Weighted cluster bounds for the Hubbard model on a chain with four-rings and three sites per cell at n = 1

Spin-½ electrons move on an infinite one-dimensional lattice with sites A, B and C in each cell. Each cell's bonds, with the far end's cell offset in brackets, are of four types:
  α: A–C
  β: B–C
  γ: A–A(1)
  δ: C–C(1)
Coordination numbers are 3 for A, 1 for B, and 4 for C.

  H = −Σ_bonds t T_ij + Σ_sites (U/2) q_i²,

with T_ij = Σ_σ (c†_iσ c_jσ + h.c.) and q_i = n_i − 1. Here t = 1 and U = 8. There is n = 1 electron per site, and e is the ground-state energy per site. How well do clusters of 2 to 7 sites, and stars, bound e from below?

Bounds are rounded outwards (lower ones down, upper ones up), and levels are rounded down unless marked “about”. Unless stated otherwise, gaps and percentages come from the printed numbers.

Single bonds. Sharing each site's terms equally among its bonds writes H as a sum of two-site operators h.
  α, 1 per cell (1 = A, 2 = C): h = −T_12 + (4/3) q_1² + q_2². With N = 0 to 4 electrons the lowest levels are 7/3, 7/6 − (1/6)√37 ≥ 0.1528, 7/6 − (1/6)√193 ≥ −1.1488, 7/6 − (1/6)√37 ≥ 0.1528 and 7/3.
  β, 1 per cell (1 = B, 2 = C): h = −T_12 + 4 q_1² + q_2². The levels are 5, 2.5 − 0.5√13 ≥ 0.6972, 2.5 − 0.5√41 ≥ −0.7016, 2.5 − 0.5√13 ≥ 0.6972 and 5.
  γ, 1 per cell (1 = A, 2 = A): h = −T_12 + (4/3)(q_1² + q_2²). The levels are 8/3, 1/3, 4/3 − (2/3)√13 ≥ −1.0704, 1/3 and 8/3.
  δ, 1 per cell (1 = C, 2 = C): h = −T_12 + (q_1² + q_2²). The levels are 2, 0, 1 − √5 ≥ −1.2361, 0 and 2.
The minima add, so e ≥ [−1.1488 − 0.7016 − 1.0704 − 1.2361]/3 ≥ −1.3857.

Stars. Give each site its own terms and half of each of its bonds. Its neighbours then enter through a single orbital 2, with hopping ½√(Σt²).
  A: Σt² = 3 × 1², so h = −√0.75 T_12 + 4 q_1², with lowest levels 4, 2 − 0.5√19 ≥ −0.1795, 2 − √7 ≥ −0.6458, 2 − 0.5√19 ≥ −0.1795 and 4 for N = 0 to 4.
  B: Σt² = 1², so h = −0.5 T_12 + 4 q_1², with lowest levels 4, 2 − 0.5√17 ≥ −0.0616, 2 − √5 ≥ −0.2361, 2 − 0.5√17 ≥ −0.0616 and 4 for N = 0 to 4.
  C: Σt² = 4 × 1², so h = −T_12 + 4 q_1², with lowest levels 4, 2 − √5 ≥ −0.2361, 2 − 2√2 ≥ −0.8285, 2 − √5 ≥ −0.2361 and 4 for N = 0 to 4.
So e ≥ [−0.6458 − 0.2361 − 0.8285]/3 ≥ −0.5702.

Upper bounds come from trial states. Uncorrelated sites, filled at random so as to minimize just the on-site terms, have energy 0. A Hartree–Fock state in a doubled cell (local spins up to 0.48, hardly any net spin) gives e ≤ −0.3177. Matrix-product states of bond dimension 16, 40 and 100 give e ≤ −0.3684, −0.3793 and −0.3806. A gap is the distance from a lower bound to −0.3806, relative to the energy 0.3806 gained over the uncorrelated sites.

Anderson's clusters. Averaging a ground state over the lattice's symmetries keeps its energy and gives equivalent terms equal means. So if a cluster operator h has the same total coefficient, for each type of term, as one cell of H, then 3e = ⟨h⟩, which is at least the lowest level λ of h over all sectors of particle number and Sᶻ. Particle–hole symmetry makes a chemical potential unnecessary. A cluster's means refer to the lowest state of h, or to a mixture if there are several. Several clusters (I, II, …) may share h, and then their λ add. In equal sharing, each of them counts once for every symmetric copy that it has per cell. The table gives the lower bound on e when each total is shared equally, and when the shares are optimized. Sites are named by position, so B1 is site B of cell 1.
row | sites | shape | bonds | largest sector | equal weights | optimized | gap | seconds
(a) | A0 B0 C0; A0 C0 A1; A0 C0 C1 | path; path; path | 1α 1β; 1α 1γ; 1α 1δ | 9 | −1.0789 | −0.9029 | 137% | 0.2
(b) | A0 B0 C0; B0 C0 C1; A0 A1 A2 | path; path; path | 1α 1β; 1β 1δ; 2γ | 9 | −1.0142 | −0.9560 | 151% | 0.1
(c) | A0 C0 A1 C1; A0 B0 C0 A1 | 4-ring; path | 2α 1γ 1δ; 1α 1β 1γ | 36 | −0.9224 | −0.8458 | 122% | 0.2
(d) | A0 B0 C0 C1; A0 A1 C1 A2 | star; star | 1α 1β 1δ; 1α 2γ | 36 | −0.7337 | −0.5963 | 57% | 0.1
(e) | A0 B0 C0 A1 C1 | 4-ring, one dangling site | 2α 1β 1γ 1δ | 100 | −0.6602 | −0.6405 | 68% | 0.1
(f) | A0 B0 C0 A1 B1 C1 | 4-ring, two dangling sites | 2α 2β 1γ 1δ | 400 | −0.6343 | −0.6343 | 67% | 0.1
(g) | A0 C0 A1 B1 C1 C2 | 4-ring, two dangling sites | 2α 1β 1γ 2δ | 400 | −0.6238 | −0.5492 | 44% | 0.4
(h) | A0 C0 A1 B1 C1 A2 C2 | two 4-rings, one dangling site | 3α 1β 2γ 2δ | 1225 | −0.5430 | −0.4402 | 16% | 1

Number the sites as listed, from 1. Row (a) has bonds α 13, β 23 in I, α 12, γ 13 in II and α 12, δ 23 in III. Its optimized weights round to
  h on I = −0.16 T_13 − T_23 + 4 q_2² + 0.21 q_3².
  h on II = −0.43 T_12 − T_13 + 2.93 q_1² + 1.08 q_3² − 0.01 q_2².
  h on III = −0.41 T_12 − T_23 − 0.01 q_1² + 2.76 q_2² + 1.04 q_3².
With 0, 1, 2, … electrons the lowest levels are about 4.21, −0.04, −0.830, −0.834, −0.830, −0.04, 4.21 on I; 4.00, 0.59, −0.922, −0.925, −0.922, 0.59, 4.00 on II; 3.79, 0.53, −0.950, −0.951, −0.950, 0.53, 3.79 on III. The proved minima give e ≥ [−0.8341 − 0.9247 − 0.9509]/3 ≥ −0.9033. A separate certificate, not shown, has less rounded coefficients, and its own minima over all particle numbers give −0.9029.

Row (d) has bonds α 13, β 23, δ 34 in I and α 23, γ 12 24 in II. Its optimized weights round to
  h on I = −0.58 T_13 − T_23 − T_34 − 0.04 q_1² + 4 q_2² + 3.58 q_3² + 0.46 q_4².
  h on II = −0.42 T_23 − (T_12 + T_24)/2 + 0.63(q_1² + q_4²)/2 + 3.41 q_2² − 0.04 q_3².
The levels are about 8.00, 3.06, −0.46, −1.229, −1.229, −1.229, −0.46, 3.06, 8.00 on I; 4.00, 0.39, −0.32, −0.556, −0.559, −0.556, −0.32, 0.39, 4.00 on II. The proved minima give e ≥ [−1.2295 − 0.5595]/3 ≥ −0.5964. Keeping more decimals of the minima gives −0.5963.

Row (g) has bonds α 12 35, β 45, γ 13, δ 25 56. Its optimized weights round to
  h = −0.31 T_12 − 0.69 T_35 − T_45 − T_13 − 0.53 T_25 − 0.47 T_56 + 1.9 q_1² + 2.1 q_3² + 4 q_4² + 0.02 q_2² + 4 q_5² − 0.02 q_6².
The levels are about 12.00, 6.85, 3.06, 0.22, −1.57, −1.648, −1.648, −1.648, −1.57, 0.22, 3.06, 6.85, 12.00. The proved minimum gives e ≥ −1.6482/3 = −0.5494. A separate certificate with less rounded coefficients gives −0.5492.

Row (h) has bonds α 12 35 67, β 45, γ 13 36, δ 25 57. In its certificate, h is the sum over rows of the coefficient times the average of the operators.
operators | equal share | mean at equal shares (uncertified) | optimized coefficient, rounded
T_ij on α bonds, total −1:
  T_12, T_67 | 2/3 | 0.58 | −0.13
  T_35 | 1/3 | 0.23 | −0.87
q_i² on A, total 4:
  q_1², q_6² | 2/3 | 0.11 | 0.79
  q_3² | 1/3 | 0.15 | 3.21
q_i² on C, total 4:
  q_2², q_7² | 2/3 | 0.08 | 0.04
  q_5² | 1/3 | 0.17 | 3.96
The terms that leave no choice add −T_45 − (T_13 + T_36)/2 − (T_25 + T_57)/2 + 4 q_4².
The levels are about 12.00, 6.75, 2.71, −0.14, −0.85, −1.16, −1.290, −1.321, −1.290, −1.16, −0.85, −0.14, 2.71, 6.75, 12.00. The proved minimum gives e ≥ −1.3206/3 = −0.4402. Equal weights let ⟨T_12⟩ exceed ⟨T_35⟩ by 0.35, and the optimum brings both to about 0.44.

Reweighting (h) gains 0.1028, or 63% of its gap at equal weights. By the unrounded bounds of separate runs, reweighting only q_i² gives 27% of that gain and only T_ij gives 9%.

The gap 0.0596 of (h) splits among the terms of H by the difference of their uncertified means:
term | coefficient per site | mean in the bound | in the best trial state | part of the gap
T_ij on α bonds | −1/3 | 0.44291 | 0.43224 | 0.004
T_ij on β bonds | −1/3 | 0.67148 | 0.73230 | −0.020
T_ij on γ bonds | −1/3 | 0.79001 | 0.55877 | 0.077
T_ij on δ bonds | −1/3 | 0.61024 | 0.40555 | 0.068
q_i² on A | 4/3 | 0.12436 | 0.09022 | −0.046
q_i² on B | 4/3 | 0.04561 | 0.04629 | 0.001
q_i² on C | 4/3 | 0.12856 | 0.11022 | −0.024

Result: −0.4402 ≤ e ≤ −0.3806, a gap of 16%. The lower bound comes from row (h), as worked above. The best mean-field energy found, −0.3177, is too high by 0.0629 to 0.1225.